Temple's inequality for a quartic single well

(a) A particle on the line has H = −d²/dx² + V with V = x⁴ − x/4 (ħ²/2m = 1). E₀ is its lowest energy. Enclose E₀ from the mean and variance of H in simple states, with a proved bound on the next level.
(b) As in (a), with V = x⁴ − 4x.

Bounds are rounded outwards (lower ones down, upper ones up), and ρ is rounded down. Gaps and percentages come from the rounded numbers as printed.

(a) Let E₁ be the next level. The harmonic potential V₀ = 16x²/9 − 16x/45 has levels eₙ = (4/3)(2n + 1) − 4/225. Since
  V − V₀ + 1 = x⁴ − 16x²/9 + 19x/180 + 1 = (x² − 9/10)² + (1/45)(x + 19/8)² + 931/14400 ≥ 0
min–max gives E₁ ≥ 896/225 − 1 = 671/225.

If E₁ ≥ ρ, then (H − E₀)(H − ρ) ≥ 0, so a state of mean energy η < ρ and variance σ² gives Temple's bounds η − σ²/(ρ − η) ≤ E₀ ≤ η. Take ρ = 47/16.

For ψ = φ = e^(−3x²/4), (H − 1)ψ = (x⁴ − 9x²/4 − x/4 + 1/2)φ. Averaging over the normalized φ², x is Gaussian with mean 0 and variance 1/3, so ⟨x⟩ = 0, ⟨x²⟩ = 1/3, ⟨x³⟩ = 0, ⟨x⁴⟩ = 1/3, ⟨x⁵⟩ = 0, ⟨x⁶⟩ = 5/9 and ⟨x⁸⟩ = 35/27. Then
  (ψ, (H − 1)ψ) = ⟨x⁴ − 9x²/4 − x/4 + 1/2⟩ = 1/3 − 3/4 + 1/2 = 1/12
  ‖(H − 1)ψ‖² = ⟨x⁸ − 9x⁶/2 − x⁵/2 + 97x⁴/16 + 9x³/8 − 35x²/16 − x/4 + 1/4⟩ = 35/27 − 5/2 + 97/48 − 35/48 + 1/4 = 73/216
so η = 1 + 1/12 = 13/12 and σ² = 73/216 − (1/12)² = 143/432. Thus E₀ ≥ 13/12 − (143/432)/(47/16 − 13/12) = 2899/3204 > 0.904.

So 0.904 ≤ E₀ ≤ 1.084, a gap of 16% of the zero-point energy (1.13). Numerically (uncertified) E₀ ≈ 1.0521. On the same scale the lower bound misses it by 13%, and the upper by 2.8%. With the numerical E₁ ≈ 3.799 for ρ, this state would give about 0.9614 (uncertified).

(b) The harmonic potential V₀ = 25x²/9 − 100x/27 has levels eₙ = (5/3)(2n + 1) − 100/81. Since
  V − V₀ + 19/8 = x⁴ − 25x²/9 − 8x/27 + 19/8 = (x² − 3/2)² + (2/9)(x − 2/3)² + 17/648 ≥ 0
min–max gives E₁ ≥ 305/81 − 19/8 = 901/648.

Take ρ = 4/3.

For ψ = (1 − x/3)φ with φ = e^(−(x − 1)²), (H + 1)ψ = (−x⁵/3 + x⁴ + 4x³/3 − 16x²/3 + 3x + 1/3)φ. Averaging over the normalized φ², x is Gaussian with mean 1 and variance 1/4, so ⟨x⟩ = 1, ⟨x²⟩ = 5/4, ⟨x³⟩ = 7/4, ⟨x⁴⟩ = 43/16, ⟨x⁵⟩ = 71/16, ⟨x⁶⟩ = 499/64, ⟨x⁷⟩ = 925/64, ⟨x⁸⟩ = 7193/256, ⟨x⁹⟩ = 14593/256 and ⟨x¹⁰⟩ = 123109/1024. Then
  ‖ψ‖² = ⟨x²/9 − 2x/3 + 1⟩ = 5/36 − 2/3 + 1 = 17/36
  (ψ, (H + 1)ψ) = ⟨x⁶/9 − 2x⁵/3 + 5x⁴/9 + 28x³/9 − 19x²/3 + 26x/9 + 1/3⟩ = 499/576 − 71/24 + 215/144 + 49/9 − 95/12 + 26/9 + 1/3 = 29/192
  ‖(H + 1)ψ‖² = ⟨x¹⁰/9 − 2x⁹/3 + x⁸/9 + 56x⁷/9 − 98x⁶/9 − 76x⁵/9 + 334x⁴/9 − 280x³/9 + 49x²/9 + 2x + 1/9⟩ = 123109/9216 − 14593/384 + 7193/2304 + 6475/72 − 24451/288 − 1349/36 + 7181/72 − 490/9 + 245/36 + 2 + 1/9 = 2257/9216
so η = −1 + (29/192)/(17/36) = −185/272 and σ² = (2257/9216)/(17/36) − (87/272)² = 1925/4624. Thus E₀ ≥ −185/272 − (1925/4624)/(4/3 + 185/272) > −0.887.

So −0.887 ≤ E₀ ≤ −0.680, a gap of 9.0% of the zero-point energy (2.29). Numerically (uncertified) E₀ ≈ −0.7135. On the same scale the lower bound misses it by 7.6%, and the upper by 1.5%. With the numerical E₁ ≈ 3.255 for ρ, this state would give about −0.7859 (uncertified).